Conditions for an energy difference from 2-RDM bounds: one C≡C bond of fluoroacetylene with its C1–C2 bond stretched to 2.00 Å

Fluoroacetylene (C₂HF, SMILES C#CF, with its heavy atoms numbered from the left), with its C1–C2 bond stretched from 1.19 to 2.00 Å. It lies along z. We keep 6 electrons in 6 atom-centred combinations of RHF/cc-pVDZ orbitals, and freeze the other 16. They are 1 = sp(C1→C2), 2 = s(C2), 3 = px(C1), 4 = px(C2), 5 = py(C1), 6 = py(C2).

H = Σ h_pq E_pq + ½ Σ (pq|rs)(E_pq E_rs − δ_qr E_ps), where E_pq = a_p†a_q + b_p†b_q, and a and b annihilate up and down electrons. Our bounds are for this finite model, defined by these rounded integrals, with h_pq = h_qp, (pq|rs) = (qp|rs) = (rs|pq) and all others zero. All energies are in millihartree.
h11 = −2513, h22 = −2667, h33 = −2136, h44 = −2183, h55 = −2136, h66 = −2183, h12 = −175, h34 = −21, h56 = −21
(11|11) = 745, (11|22) = 383, (11|33) = 549, (11|44) = 305, (11|55) = 549, (11|66) = 305, (22|22) = 693, (22|33) = 293, (22|44) = 574, (22|55) = 293, (22|66) = 574, (33|33) = 547, (33|44) = 250, (33|55) = 493, (33|66) = 246, (44|44) = 584, (44|55) = 246, (44|66) = 526, (55|55) = 547, (55|66) = 250, (66|66) = 584
(12|12) = 8, (13|13) = 50, (14|14) = 2, (15|15) = 50, (16|16) = 2, (23|23) = 2, (24|24) = 102, (25|25) = 2, (26|26) = 102, (34|34) = 4, (35|35) = 27, (36|36) = 1, (45|45) = 1, (46|46) = 29, (56|56) = 4
(11|12) = −23, (11|34) = −6, (11|56) = −6, (22|12) = −7, (22|34) = −10, (22|56) = −10, (33|12) = −20, (33|34) = −9, (33|56) = −8, (44|12) = −6, (44|34) = −15, (44|56) = −14, (55|12) = −20, (55|34) = −8, (55|56) = −9, (66|12) = −6, (66|34) = −14, (66|56) = −15
(12|34) = 3, (12|56) = 3, (13|14) = 3, (13|24) = 13, (14|23) = 1, (14|24) = 3, (15|16) = 3, (15|26) = 13, (16|25) = 1, (16|26) = 3, (23|24) = 1, (25|26) = 1, (34|56) = 3, (35|46) = 2, (36|45) = 1, (36|46) = −1, (45|46) = −1

Let Δ be the energy of the lowest doublet with 7 electrons less that of the lowest singlet with 6, which is the energy of attaching an electron within these orbitals. The difference of two lower bounds only estimates Δ. A rigorous window takes each lower bound against the other state's upper bound, so its width is the sum of the two gaps. Which conditions narrow it? The variational 2-RDM (two-electron reduced density matrix) lower bound, or bootstrap, is a semidefinite program. Its unknowns are the one- and two-body moments (expectation values), and it minimizes ⟨H⟩ under conditions that the true state meets. The moments that it finds, the minimizer, need not be those of any state. They can be taken real, and averaged over spin rotations and the changes of orbitals' signs that leave H unchanged. For an open shell, averaging over rotations makes the program smaller but the bound weaker. We start with the sum rules ⟨N⟩ = 6, ⟨E_pq N⟩ = 6⟨E_pq⟩ and ⟨S²⟩ = 0 for the singlet, or ⟨N⟩ = 7, ⟨E_pq N⟩ = 7⟨E_pq⟩ and ⟨S²⟩ = ¾ for the doublet, and with ⟨O†O⟩ ≥ 0 for every O that removes two electrons (the P condition), adds two (Q) or moves one (G). At each step we try further conditions, going on to larger ones, up to a limit, if none gains much. We shortlist them by their results, and from that list keep for both states the cheapest that narrows the window at least half as much as the best. Where a cost differs between the states we give the larger.

For orbital 1, say, α1 = a1†a1, β1 = b1†b1, α1′ = 1 − α1, n1 = E11, q1 = n1 − 1, S1 is its spin, and s1 projects on single occupation. Numbers are computed in floating point unless they are called proved. Proved bounds are rounded outwards. Unproved energies and gains can be off by 1 in their last digit, as we round them so that they add up. Working uses the printed numbers, an expectation value given without working uses the unrounded moments, and a 0 may be a small number rounded.

The upper bounds come from trial states. Their main configurations are given as the number of electrons in each orbital, with their weights rounded down.
With 6 electrons, the lowest singlet eigenvector is at −8710.514, with 111111 40.3%, 021111 16.1%, 021120 6.8%, 022011 6.8%, 201111 5.1%, 111120 5.0%.
With 7 electrons, an equal mixture of the two degenerate lowest doublet eigenvectors is at −8581.933, with 112111 15.7%, 111121 15.7%, 022111 12.7%, 021121 12.7%, 111211 4.7%, 111112 4.7%.
They put Δ at 128.581.

Step 1. P, Q and G leave gaps of 16.825 and 30.804. So the difference of the two lower bounds has an error of −13.979, and the window on Δ has width 47.629.

We look at the singlet. We show a few of the moments, rounded, in units of 10⁻³. We mostly pick ones that differ a lot from the trial state's, or that a test below depends on.
moment | meaning | trial state | minimizer
S3·S6 | spin correlation of px(C1) and py(C2) | −163 | −123
S4·S5 | spin correlation of px(C2) and py(C1) | −163 | −123
S4·S6 | spin correlation of px(C2) and py(C2) | 120 | 88
E42² | a pair from s(C2) to px(C2) | −24 | −51
E62² | a pair from s(C2) to py(C2) | −24 | −51
E41E32 | electrons from sp(C1→C2) to px(C2) and from s(C2) to px(C1) | 61 | 114
E61E52 | electrons from sp(C1→C2) to py(C2) and from s(C2) to py(C1) | 61 | 114
Against the trial state, the minimizer changes the terms of H that move no electrons by −14.84. Among the others, it saves most on moving a pair from s(C2) to px(C2) (−2.81), then a pair from s(C2) to py(C2) (−2.81), then a pair from sp(C1→C2) to px(C1) (−1.28).

To find the numbered tests, we scan thousands of simple inequalities at the minimizer, and pick a few that it breaks, favouring short ones with a large estimated gain.

Erdahl's T2 condition is ⟨O†O + OO†⟩ ≥ 0 for any sum O of products of a creator followed by two annihilators. The three-body terms cancel.
(1) This tests the amplitude for moving two electrons from sp(C1→C2) and s(C2) to py(C1) and py(C2) with the T2 operators u = b5†a1a2, v = b5†a3a4 and w = b2†a2a6, writing (u,v) for ⟨u†v + vu†⟩.
(u,u) = ⟨α1α2β5′ + α1′α2′β5⟩ = ⟨β5 + α1α2 − α1β5 − α2β5⟩ = 553 + 10 − 161 − 397 = 5
(v,v) = ⟨α3α4β5′ + α3′α4′β5⟩ = ⟨β5 + α3α4 − α3β5 − α4β5⟩ = 553 + 16 − 260 − 304 = 5
(w,w) = ⟨α2β2′α6 + α2′β2α6′⟩ = ⟨β2 − α2β2 + α2α6 − β2α6⟩ = 634 − 344 + 293 − 242 = 341
(u,v) = ⟨a3†a4†a2a1⟩ = −10
(u,w) = ⟨a6†b5†b2a1⟩ = 47
(v,w) = 0
For O = 6u + 4v − w, (O,O) = 36(5) + 16(5) + 341 + 48(−10) − 12(47) − 8(0) = −443, which is impossible. The trial state gives 282. Mixing in 443/725 ≈ 61% of the trial state would repair it, so alone it can close at most that much of the gap.

We look at the doublet.
moment | meaning | trial state | minimizer
q3q4 | excess electrons in px(C1) times excess electrons in px(C2) | −125 | −168
S1·S2 | spin correlation of sp(C1→C2) and s(C2) | −377 | −412
S1·S4 | spin correlation of sp(C1→C2) and px(C2) | −64 | −110
S1·S6 | spin correlation of sp(C1→C2) and py(C2) | −64 | −110
E31² | a pair from sp(C1→C2) to px(C1) | −40 | −92
Against the trial state, the minimizer changes the terms of H that move no electrons by −43.57. Among the others, it saves most on moving a pair from sp(C1→C2) to px(C1) (−2.58), then a pair from sp(C1→C2) to py(C1) (−2.58).

(2) W = 8 S1·S2 + 3 S1·S4 vanishes unless sp(C1→C2) has an unpaired electron. If only orbital 2 has one too, W ≥ −6, and if only 4 has, W ≥ −9/4. If both have, W is 11/4 in the quartet and −25/4 or ¾ in the doublets. So W ≥ −(25/4) s1.
⟨(25/4) s1 + 8 S1·S2 + 3 S1·S4⟩ = (25/4)(563) + 8(−412) + 3(−110) ≈ −107, which is impossible. The trial state gives 109.

(3) X = q3 + q4, the electrons in px(C1) and px(C2) less 2, takes integer values, so X² ≥ X.
⟨X⟩ = ⟨q3 + q4⟩ = 404 + 87 = 491
⟨X²⟩ = ⟨2 − s3 − s4 + 2 q3q4⟩ = 2000 − 529 − 802 + 2(−168) = 333
⟨½X(X − 1)⟩ = ½(333) − ½(491) = −79, which is impossible. The trial state gives 4.2.

T1 is like T2, but for products of three annihilators. Braces limit O to some orbitals. Three sets in braces give the orbitals for each of O's three factors. Doublet or quartet limits O to that spin. We can ask that a few orbitals have a positive reduced density matrix, with only the electron numbers and spins that the other orbitals can complete. Its higher moments are new unknowns, shared with any other condition on those orbitals.
A condition's cost is its number of Lagrange multipliers: one for an equation or inequality, and r(r + 1)/2 for each spin block with r rows, which makes 2034 for P, Q and G. Its gain is the rise in the bound when we add it and solve again.
To search for good orbitals for a type of condition, we estimate the gains of many choices for one state, solve with up to three of the most promising, and list the best for that state. Other candidates may just take the orbitals of a numbered test. In all we solve with 29 conditions, and list 11. From a long list like this one we also drop some at random, but never the best of all for that state.
condition | cost | singlet's gain | doublet's gain | error | width
(1) alone | 1 | 0.564 | 0.000 | −14.543 | 47.065
(3) alone | 1 | 0.000 | 0.871 | −13.108 | 46.758
(3) for every choice of orbitals | 15 | 0.028 | 1.291 | −12.716 | 46.310
T1 on {3,4,6} | 37 | 0.008 | 0.559 | −13.428 | 47.062
quartet T2 on {2,4,6}†{1,5}{2,5} | 45 | 0.006 | 0.629 | −13.356 | 46.994
quartet T1 on {1,2,3,4,6} | 55 | 0.314 | 0.499 | −13.794 | 46.816
density matrix of {1,2,4} | 105 | 1.048 | 3.356 | −11.671 | 43.225
(2) for every choice of orbitals | 120 | 0.000 | 0.557 | −13.422 | 47.072
density matrices of {1,2,4}, {1,2,5} and {1,2,6} | 315 | 1.705 | 4.312 | −11.372 | 41.612
density matrix of {1,2,4,6} | 860 | 7.024 | 10.512 | −10.491 | 30.093
T1 on {1,3,4,5,6} | 875 | 0.586 | 2.970 | −11.595 | 44.073
We keep the density matrix of {1,2,4,6}, and the gaps become 9.801 and 20.292.

Step 2. The doublet has the larger gap.
moment | meaning | trial state | minimizer
s6 | py(C2) singly occupied | 749 | 782
q5q6 | excess electrons in py(C1) times excess electrons in py(C2) | −125 | −153
S3·S6 | spin correlation of px(C1) and py(C2) | −59 | −87
S4·S5 | spin correlation of px(C2) and py(C1) | −59 | −87
E31² | a pair from sp(C1→C2) to px(C1) | −40 | −85

The negative eigenvalues of the whole T1 matrix, over spin orbitals, add up to −581 in those units, with most weight on products of the orbitals 344 (8%), 566 (8%), 346 (6%) and 456 (6%). Those of T2 add up to −1984, led by 4†15 (2%), 6†13 (2%), 4†34 (2%) and 6†56 (2%).

(4) X = q5 + q6, the electrons in py(C1) and py(C2) less 2, takes integer values, so X² ≥ X.
⟨X⟩ = ⟨q5 + q6⟩ = 397 + 87 = 484
⟨X²⟩ = ⟨2 − s5 − s6 + 2 q5q6⟩ = 2000 − 528 − 782 + 2(−153) = 384
⟨½X(X − 1)⟩ = ½(384) − ½(484) = −50, which is impossible. The trial state gives 4.2.

T2′ extends T2 by letting each of its two squares add its own single annihilators, on any of the same orbitals, to O.
We solve with 18 conditions, and list 11.
condition | cost | singlet's gain | doublet's gain | error | width
(4) alone | 1 | 0.000 | 0.411 | −10.080 | 29.682
(4) for every choice of orbitals | 15 | 0.000 | 0.684 | −9.807 | 29.409
quartet T2 on {3,4,5,6} | 300 | 0.280 | 0.548 | −10.223 | 29.265
density matrices of {1,2,3}, {1,2,5}, {3,4,5} and {3,5,6} | 420 | 0.623 | 1.543 | −9.571 | 27.927
T2′ on {3,4,6} | 606 | 0.189 | 0.000 | −10.680 | 29.904
T2′ on {3,4,5} | 606 | 0.142 | 0.021 | −10.612 | 29.930
T2′ on {3,4,5,6}†{3,4}{3,4,6} | 898 | 0.709 | 1.570 | −9.630 | 27.814
density matrices of {1,3,4,5} and {3,4,5,6} | 1720 | 4.716 | 11.017 | −4.190 | 14.360
T2 on {3,4,5,6} | 2380 | 1.146 | 2.705 | −8.932 | 26.242
all of T1 | 2695 | 2.910 | 4.247 | −9.154 | 22.936
T2′ on {3,4,5,6} | 2928 | 1.174 | 4.370 | −7.295 | 24.549
We keep the density matrices of {1,3,4,5} and {3,4,5,6}, and the gaps become 5.085 and 9.275.

Step 3. The doublet has the larger gap. The unit is now 10⁻⁴.
moment | meaning | trial state | minimizer
q5 | excess electrons in py(C1) | 4183 | 3071
S3·S4 | spin correlation of px(C1) and px(C2) | −2600 | −1877
S5·S6 | spin correlation of py(C1) and py(C2) | −2600 | −3475
E65 | an electron from py(C1) to py(C2) | 5725 | 6415
E62² | a pair from s(C2) to py(C2) | −153 | −318

We solve with 13 conditions, and list 8.
condition | cost | singlet's gain | doublet's gain | error | width
density matrices of {1,2,3}, {1,2,5} and {1,3,6} | 315 | 0.036 | 0.112 | −4.114 | 14.212
density matrix of {2,4,5,6} | 860 | 3.283 | 3.111 | −4.362 | 7.966
T1 on {1,2,3,4,5} | 875 | 0.167 | 0.157 | −4.200 | 14.036
quartet T2 on {1,2,3,4,5,6}†{1,4,5,6}{2,4,5,6} | 1830 | 0.200 | 0.013 | −4.377 | 14.147
T2′ on {1,2,5,6}†{2,5,6}{1,2,5,6} | 2646 | 0.625 | 0.051 | −4.764 | 13.684
all of T1 | 2695 | 1.105 | 0.789 | −4.506 | 12.466
T2′ on {2,4,5,6} | 2928 | 0.502 | 0.137 | −4.555 | 13.721
T2 on {1,2,3,5,6}†{2,5,6}{1,2,3,5,6} | 6600 | 0.691 | 0.102 | −4.779 | 13.567
We keep the density matrix of {2,4,5,6}, and the gaps become 1.802 and 6.164.

In one more step we find no promising test that differs much from the earlier ones. We solve with 7 conditions, but the one that we would keep narrows the window by only 5%. We stop without it.

For comparison, P, Q and G would leave 10.613 and 24.445 with all of T1 at a cost of 2695, or 4.032 and 7.871 with all of T2′ at a cost of 30201.

For the member of the multiplet with Sz = S, which S₊ annihilates, instead of the average over rotations, P, Q and G alone would cost 5772 and leave an energy gap of 20.929 for the doublet.

For the conditions that we kept, the Lagrange multipliers write H as a constant plus terms with nonnegative expectation values (a sum-of-squares certificate, too long to print). Rounding them and the trial states, checking in exact arithmetic and rounding the result outwards proves −8712.317 ≤ E(singlet) ≤ −8710.513 and −8588.098 ≤ E(doublet) ≤ −8581.932.
So 122.415 ≤ Δ ≤ 130.385.